Choosing N-representability conditions beyond P, Q and G: 5 electrons in 7 orbitals of BeGe⁺ at 2.90 Å

BeGe⁺, with its nuclei 2.90 Å apart along z. We keep 5 electrons in 7 delocalized ROHF/def2-TZVP orbitals of the doublet, named by their main parts, and freeze the other 30. Filled in the mean field: 1 = s(Ge), 2 = σ(Be–Ge). Half filled: 3 = px(Ge). Empty: 4 = σ*(Be–Ge) − pz(Be), 5 = py(Be), 6 = px(Be), 7 = σ*(Be–Ge) + pz(Be).

H = Σ h_pq E_pq + ½ Σ (pq|rs)(E_pq E_rs − δ_qr E_ps), where E_pq = a_p†a_q + b_p†b_q, and a and b annihilate up and down electrons. Our bounds are for this finite model, defined by these rounded integrals, with h_pq = h_qp, (pq|rs) = (qp|rs) = (rs|pq) and all others zero. Repulsion integrals under 6 were replaced by their mean field. All energies are in millihartree.
h11 = −1968, h22 = −1506, h33 = −1572, h44 = −1389, h55 = −1196, h66 = −1197, h77 = −1297, h12 = 23, h14 = 84, h17 = 80, h24 = 166, h27 = −57, h36 = 24, h47 = −161
(11|11) = 403, (11|22) = 245, (11|33) = 360, (11|44) = 262, (11|55) = 180, (11|66) = 184, (11|77) = 266, (22|22) = 314, (22|33) = 220, (22|44) = 268, (22|55) = 311, (22|66) = 309, (22|77) = 300, (33|33) = 357, (33|44) = 233, (33|55) = 166, (33|66) = 173, (33|77) = 236, (44|44) = 276, (44|55) = 259, (44|66) = 259, (44|77) = 277, (55|55) = 368, (55|66) = 326, (55|77) = 285, (66|66) = 362, (66|77) = 285, (77|77) = 309
(12|12) = 38, (13|13) = 76, (14|14) = 42, (17|17) = 30, (23|23) = 9, (24|24) = 64, (25|25) = 58, (26|26) = 56, (27|27) = 51, (34|34) = 11, (36|36) = 8, (37|37) = 9, (45|45) = 22, (46|46) = 23, (47|47) = 78, (56|56) = 19, (57|57) = 15, (67|67) = 15
(11|12) = −32, (11|14) = −15, (11|17) = −31, (11|24) = −75, (11|36) = −25, (11|47) = 85, (22|12) = 33, (22|14) = −19, (22|24) = 12, (22|27) = 47, (22|36) = 12, (22|47) = −23, (33|12) = −31, (33|14) = −10, (33|17) = −25, (33|24) = −61, (33|36) = −26, (33|47) = 70, (44|12) = 8, (44|14) = −10, (44|17) = −10, (44|24) = 9, (44|47) = −12, (55|12) = 47, (55|14) = −19, (55|24) = 58, (55|27) = 47, (55|36) = 21, (55|47) = −61, (66|12) = 45, (66|14) = −18, (66|24) = 56, (66|27) = 45, (66|36) = 24, (66|47) = −59, (77|12) = 25, (77|14) = −23, (77|17) = −9, (77|27) = 32, (77|36) = 6, (77|47) = −16
(12|14) = −30, (12|17) = −10, (12|24) = 21, (12|27) = 28, (12|36) = 14, (12|47) = −29, (13|16) = −9, (13|23) = −14, (13|26) = 15, (13|37) = −10, (14|17) = 29, (14|27) = −19, (15|25) = 12, (16|26) = 10, (17|47) = −8, (23|26) = 7, (23|34) = −7, (24|36) = 14, (24|47) = −63, (25|45) = 28, (25|57) = 13, (26|46) = 28, (26|67) = 13, (27|36) = 10, (27|47) = −8, (34|37) = 8, (36|47) = −17

How cheaply can we bound the energy E of the lowest doublet to within 1.5? The variational 2-RDM (two-electron reduced density matrix) lower bound, or bootstrap, is a semidefinite program. Its unknowns are the one- and two-body moments (expectation values), and it minimizes ⟨H⟩ under conditions that the true state meets. The moments that it finds, the minimizer, need not be those of any state. They can be taken real, and averaged over spin rotations and the changes of orbitals' signs that leave H unchanged. For an open shell, averaging over rotations makes the program smaller but the bound weaker. We start with the sum rules ⟨N⟩ = 5, ⟨E_pq N⟩ = 5⟨E_pq⟩ and ⟨S²⟩ = ¾, and with ⟨O†O⟩ ≥ 0 for every O that removes two electrons (the P condition), adds two (Q) or moves one (G). At each step we try further conditions, going on to larger ones, up to a limit, if none gains much. We shortlist them by their results, and from that list keep the cheapest that meets the target, or else the cheapest that gains at least two thirds as much as the best.

For orbital 1, say, n1 = E11, m1 = 2 − n1, q1 = n1 − 1, S1 is its spin, and z1, s1 and d1 project on zero, single and double occupation. A configuration lists the number of electrons in each orbital. The upper bound comes from a trial state, here the lowest doublet eigenvector, at −5866.07. Its main configurations, with their weights rounded down, are 2210000 89.4%, 2012000 3.3%, 2010200 1.5%, 2111000 1.4%, 2010020 1.2%, 2101010 0.44%. Numbers are computed in floating point unless they are called proved. Proved bounds are rounded outwards. Unproved energies and gains can be off by 1 in their last digit, as we round them so that they add up. Working uses the printed numbers, an expectation value given without working uses the unrounded moments, and a 0 may be a small number rounded.

Step 1. P, Q and G give −5877.17, which leaves a gap of 11.10. We show a few of the moments, rounded, in units of 10⁻⁴. We mostly pick ones that differ a lot from the trial state's, or that a test below depends on.
moment | meaning | trial state | minimizer
d5 | py(Be) doubly occupied | 163 | 173
q3 | excess electrons in px(Ge) | −58 | −872
s3 | px(Ge) singly occupied | 9898 | 9113
m1q3 | holes in s(Ge) times excess electrons in px(Ge) | 16 | 133
S3·S5 | spin correlation of px(Ge) and py(Be) | 0 | 47
E72 | an electron from σ(Be–Ge) to orbital 7 | −590 | −807
E74 | an electron from orbital 4 to orbital 7 | −85 | 122
Against the trial state, the minimizer changes the terms of H that move no electrons by +22.7. Among the others, it saves most on moving an electron from orbital 4 to orbital 7 (−6.9), then an electron from σ(Be–Ge) to orbital 7 (−4.3), then a pair from σ(Be–Ge) to orbital 7 (−3.5).

Erdahl's T1 condition is ⟨O†O + OO†⟩ ≥ 0 for any sum O of products of three annihilators. The three-body terms cancel. T2 is like T1, but for products of a creator followed by two annihilators. The negative eigenvalues of the whole T1 matrix, over spin orbitals, add up to −1841 in those units, with most weight on products of the orbitals 137 (11%), 134 (11%), 226 (10%) and 147 (10%). Those of T2 add up to −13919, led by 4†26 (3%), 2†23 (3%), 2†24 (3%) and 6†27 (3%).

To find the numbered tests, we scan thousands of simple inequalities at the minimizer, and pick a few that it breaks, favouring short ones with a large estimated gain.

(1) An odd number of electrons in s(Ge) leaves a net spin. With Y = m1 − 2 q3 − 1 and T = S1 − 2 S5, Y + 2Tz is odd, so its square is at least 1, and averaging over rotations gives 3Y² + 4T² ≥ 3.
⟨Y²⟩ = ⟨5 − m1 + 4 q3 + 2 z1 − 4 s3 − 4 m1q3⟩ = 50000 − 379 + 4(−872) + 2(175) − 4(9113) − 4(133) = 9499
⟨T²⟩ = ⟨¾ s1 + 3 s5 − 4 S1·S5⟩ = ¾(29) + 3(1) − 4(0) = 24.75
⟨3Y² + 4T² − 3⟩ = 3(9499) + 4(24.75) − 30000 = −1404, which is impossible. The trial state gives 329.

(2) The spin of px(Ge) can couple to py(Be) only while that holds one electron, and S3·S5 is −¾ in a singlet and ¼ in a triplet. So S3·S5 ≤ ¼ s5.
⟨¼ s5 − S3·S5⟩ = ¼(1) − 47 ≈ −47, which is impossible. The trial state gives 0.

T2′ extends T2 by letting each of its two squares add its own single annihilators, on any of the same orbitals, to O. Braces limit O to some orbitals. Three sets in braces give the orbitals for each of O's three factors. Doublet or quartet limits O to that spin. We can ask that a few orbitals have a positive reduced density matrix, with only the electron numbers and spins that the other orbitals can complete. Its higher moments are new unknowns, shared with any other condition on those orbitals. A triangle inequality says that the probabilities of an occupation pattern on three spin orbitals and of its opposite have a nonnegative sum.
A condition's cost is its number of Lagrange multipliers: one for an equation or inequality, and r(r + 1)/2 for each spin block with r rows, which makes 3724 for P, Q and G. Its least eigenvalue is that of its matrix at the current minimizer, in the moments' units, with a row for each distinct product of operators. Its gain is the rise in the bound when we add it and solve again. A density matrix has a row for each allowed state. Higher moments are chosen to make the least eigenvalue as large as possible, even where kept conditions share them.
To search for good orbitals for a type of condition, we estimate the gains of many choices, solve with up to three of the most promising, and list the best. Other candidates may just take the orbitals of a numbered test. In all we solve with 21 conditions, and list 10.
condition | cost | least eigenvalue | gain
density matrix of {3,5} | 15 | −23 | 0.04
density matrix of {1,3,7} | 104 | −5.3 | 0.70
density matrix of {1,3,5} | 104 | −5.8 | 0.27
T1 on {3}{1,2,7}{1,2,4,7} | 141 | −119 | 1.30
T2′ on {1,2,7}†{1,7}{2,4} | 606 | −46 | 0.58
T2′ on {2,4,7} | 606 | −34 | 0.23
quartet T1 | 630 | −29 | 0.22
all triangle inequalities | 728 | −59 | 0.26
T1 on {1,2,3,4,7} | 875 | −126 | 2.16
T2 on {1,2,6,7}†{1,7}{2,3,4} | 1476 | −96 | 1.15
We keep T1 on {1,2,3,4,7}, and the gap falls to 8.94.

Step 2.
moment | meaning | trial state | minimizer
q3 | excess electrons in px(Ge) | −58 | −770
s3 | px(Ge) singly occupied | 9898 | 9183
z1 | s(Ge) empty | 63 | 132
S3·S5 | spin correlation of px(Ge) and py(Be) | 0 | 56
E74 | an electron from orbital 4 to orbital 7 | −85 | 134

The negative eigenvalues of T1 add up to −1208, led by 226 (13%), 136 (10%), 227 (9%) and 137 (8%). Those of T2 add up to −11697, led by 4†26 (4%), 2†23 (3%), 6†27 (3%) and 6†26 (2%).

(3) The spin of s(Ge) can't pair fully with σ(Be–Ge) and orbital 4 at once. They have spin j ≤ 1, and its product with a spin ½ is at least −(j + 1)/2. So S1·(S2 + S4) ≥ −s1.
⟨s1 + S1·S2 + S1·S4⟩ = 28 + (−20) + (−30) = −22, which is impossible. The trial state gives 30.

(4) While py(Be) holds one electron, the other orbitals have spin 0 or 1, to make ½ in all. Then S5·S = ½(S² + S5² − (S − S5)²) is ¾ or −¼. So S5·S ≤ ¾ s5.
⟨S5·S⟩ = ⟨¾ s5 + S1·S5 + S2·S5 + S3·S5 + S4·S5 + S5·S6 + S5·S7⟩ = ¾(1) + 0 + 0 + 56 + 3 + 0 + 0 ≈ 60
⟨¾ s5 − S5·S⟩ = ¾(1) − 60 ≈ −59, which is impossible. The trial state gives 0.

We solve with 14 conditions, and list 9.
condition | cost | least eigenvalue | gain
(4) alone | 1 | – | 0.05
density matrix of {1,2,4} | 104 | −1.4 | 0.23
(3) for every choice of orbitals | 105 | – | 0.06
T1 on {3}{1,2,7}{1,2,4,7} | 141 | 0 | 0.00
quartet T1 | 630 | −21 | 0.16
all triangle inequalities | 728 | −37 | 0.08
density matrix of {1,2,4,7} | 847 | −1.6 | 2.23
T2 on {1,2,6,7}†{1,7}{2,3,6} | 1476 | −68 | 0.89
T2′ on {1,2,4}†{1,3}{1,2,4,6} | 1771 | −165 | 0.76
The last addition has cut the gain of T1 on {3}{1,2,7}{1,2,4,7} from 1.30 to 0.00. We keep the density matrix of {1,2,4,7}, and the gap falls to 6.71.

Step 3.
moment | meaning | trial state | minimizer
q3 | excess electrons in px(Ge) | −58 | −550
s3 | px(Ge) singly occupied | 9898 | 9438
z2 | σ(Be–Ge) empty | 679 | 730
S2·S3 | spin correlation of σ(Be–Ge) and px(Ge) | 11 | 119
E74 | an electron from orbital 4 to orbital 7 | −85 | 105

The negative eigenvalues of T1 add up to −796, led by 226 (19%), 126 (14%), 225 (7%) and 227 (6%). Those of T2 add up to −8468, led by 4†26 (5%), 2†23 (4%), 6†26 (3%) and 6†36 (3%).

(5) The spin of px(Ge) can couple to σ(Be–Ge) only while that holds one electron. So S2·S3 ≤ ¼ s2.
⟨¼ s2 − S2·S3⟩ = ¼(291) − 119 ≈ −46, which is impossible. The trial state gives 64. Mixing in 46/110 ≈ 42% of the trial state would repair it, so alone it can close at most that much of the gap.

Three-positivity is ⟨O†O⟩ ≥ 0 for every O with terms of degree one and three, with the three-body moments as new unknowns.
We solve with 22 conditions, and list 11.
condition | cost | least eigenvalue | gain
(5) alone | 1 | – | 0.03
(5) for every choice of orbitals | 42 | – | 0.09
quartet T1 on {1,2,3,4,6,7} | 210 | −18 | 0.14
density matrix of {2,3,4,6} | 847 | −5.1 | 1.32
three-positivity on {2,3,4} | 1094 | −61 | 0.34
T2 on {1,2,6,7}†{1,7}{2,3,6} | 1476 | −27 | 0.18
T2 on {2,4,7}†{3,6}{1,2,4,7} | 1476 | −196 | 0.71
density matrices of {1,2,3,4} and {2,3,4,6} | 1694 | −5.1 | 1.96
T1 on {1,3,6}{2,3,4,7}{1,2,3,4,7} | 1786 | −50 | 0.55
T1 on {1,2,3,4,6,7} | 2695 | −54 | 0.69
T2 on {2,3,4,6}†{2,4,6}{1,2,3,4,6} | 4236 | −196 | 0.82
We keep the density matrix of {2,3,4,6}, and the gap falls to 5.39.

Step 4.
moment | meaning | trial state | minimizer
d5 | py(Be) doubly occupied | 163 | 171
q3 | excess electrons in px(Ge) | −58 | −365
s3 | px(Ge) singly occupied | 9898 | 9603
S4·S5 | spin correlation of orbital 4 and py(Be) | 0 | 11
E74 | an electron from orbital 4 to orbital 7 | −85 | 63
Against the trial state, the minimizer changes the terms of H that move no electrons by +12.3. Among the others, it saves most on moving an electron from orbital 4 to orbital 7 (−4.0), then a pair from σ(Be–Ge) to orbital 7 (−2.5), then an electron from σ(Be–Ge) to orbital 4 (−2.1).

The negative eigenvalues of T1 add up to −482, led by 126 (14%), 137 (10%), 134 (10%) and 226 (10%). Those of T2 add up to −4504, led by 1†12 (3%), 7†26 (3%), 6†26 (3%) and 6†27 (3%).

(6) An odd number of electrons in orbital 4 leaves a net spin. With Y = n4 − 1 and T = S4 − 2 S5, Y + 2Tz is odd, so 3Y² + 4T² ≥ 3.
⟨Y²⟩ = ⟨1 − n4 + 2 d4⟩ = 10000 − 1231 + 2(439) = 9647
⟨T²⟩ = ⟨¾ s4 + 3 s5 − 4 S4·S5⟩ = ¾(354) + 3(5) − 4(11) = 236.5
⟨3Y² + 4T² − 3⟩ = 3(9647) + 4(236.5) − 30000 = −113, which is impossible. The trial state gives 0.

We solve with 18 conditions, and list 12. From a long list like this one we also drop some at random, but never the best of all.
condition | cost | least eigenvalue | gain
density matrix of {4,5} | 15 | −5.0 | 0.02
(6) for every choice of orbitals | 42 | – | 0.10
quartet T1 | 630 | −19 | 0.13
all triangle inequalities | 728 | −29 | 0.10
density matrix of {1,2,3,6} | 847 | −2.0 | 1.37
three-positivity on {2,3,5} | 1094 | −50 | 0.24
density matrices of {1,2,3,4} and {2,3,4,6} | 1694 | −1.1 | 0.64
T2 on {1,2,6,7}†{1,3,6}{2,3,6,7} | 3906 | −50 | 0.36
three-positivity on {1,2,3,6} | 5732 | −51 | 1.05
all of T1 | 6958 | −45 | 0.79
T2′ on {1,2,3,4,6}†{1,2,3,4,6}{1,2,3,4,6,7} | 20428 | −106 | 3.23
T2 on {1,2,3,4,6,7}†{1,2,3,4,7}{1,2,4,6,7} | 25005 | −79 | 1.65
We keep T2′ on {1,2,3,4,6}†{1,2,3,4,6}{1,2,3,4,6,7}, and the gap falls to 2.16.

Step 5.
moment | meaning | trial state | minimizer
n4 | electrons in orbital 4 | 1022 | 1229
q3 | excess electrons in px(Ge) | −58 | −259
s3 | px(Ge) singly occupied | 9898 | 9692
E42 | an electron from σ(Be–Ge) to orbital 4 | 714 | 605
E74 | an electron from orbital 4 to orbital 7 | −85 | −13

The negative eigenvalues of T1 add up to −32, led by 226 (29%), 133 (23%), 137 (21%) and 134 (9%). Those of T2 add up to −752, led by 5†25 (5%), 7†26 (5%), 5†55 (4%) and 7†25 (4%).

condition | cost | least eigenvalue | gain
quartet T1 | 630 | 6.3 | 0.00
all of T1 | 6958 | −6.8 | 0.05
T2 on {1,2,3,4,6,7}†{1,2,3,4,7}{1,2,4,6,7} | 25005 | −14 | 0.14
T2 on {2,3,4,5,6,7}†{2,4,5,6,7}{2,3,4,5,6,7} | 26250 | −17 | 0.05
all of T2 | 69874 | −38 | 0.81
We keep all of T2, and the gap falls to 1.35.

These five additions cost 92871, and meet the target. Leaving out each addition in turn would lose 0.10, 0.33, 0.02, 0.33 and 0.81. So T1 on {1,2,3,4,7}, the costliest that the target can spare, could now be dropped, which would save 875 and leave a gap of 1.45. For comparison, P, Q and G would leave 7.28 with all of T1 at a cost of 6958, or 0.79 with all of T2′ at a cost of 74781.

For the member of the multiplet with Sz = S, which S₊ annihilates, instead of the average over rotations, P, Q and G alone would cost 10675 and leave an energy gap of 5.73.

For the conditions that we kept, the Lagrange multipliers write H as a constant plus terms with nonnegative expectation values (a sum-of-squares certificate, too long to print). Rounding them and the trial state, checking in exact arithmetic and rounding the result outwards proves −5867.43 ≤ E ≤ −5866.06.
Evaluating the certificate in the trial state shows where the remaining gap is, rounded so as to add up: 0.07 in P, 0.03 in Q, 0.05 in G, 0.12 in T1 on {1,2,3,4,7}, 0.08 in the density matrix of {1,2,4,7}, 0.06 in the density matrix of {2,3,4,6}, 0.45 in T2′ on {1,2,3,4,6}†{1,2,3,4,6}{1,2,3,4,6,7} and 0.49 in all of T2.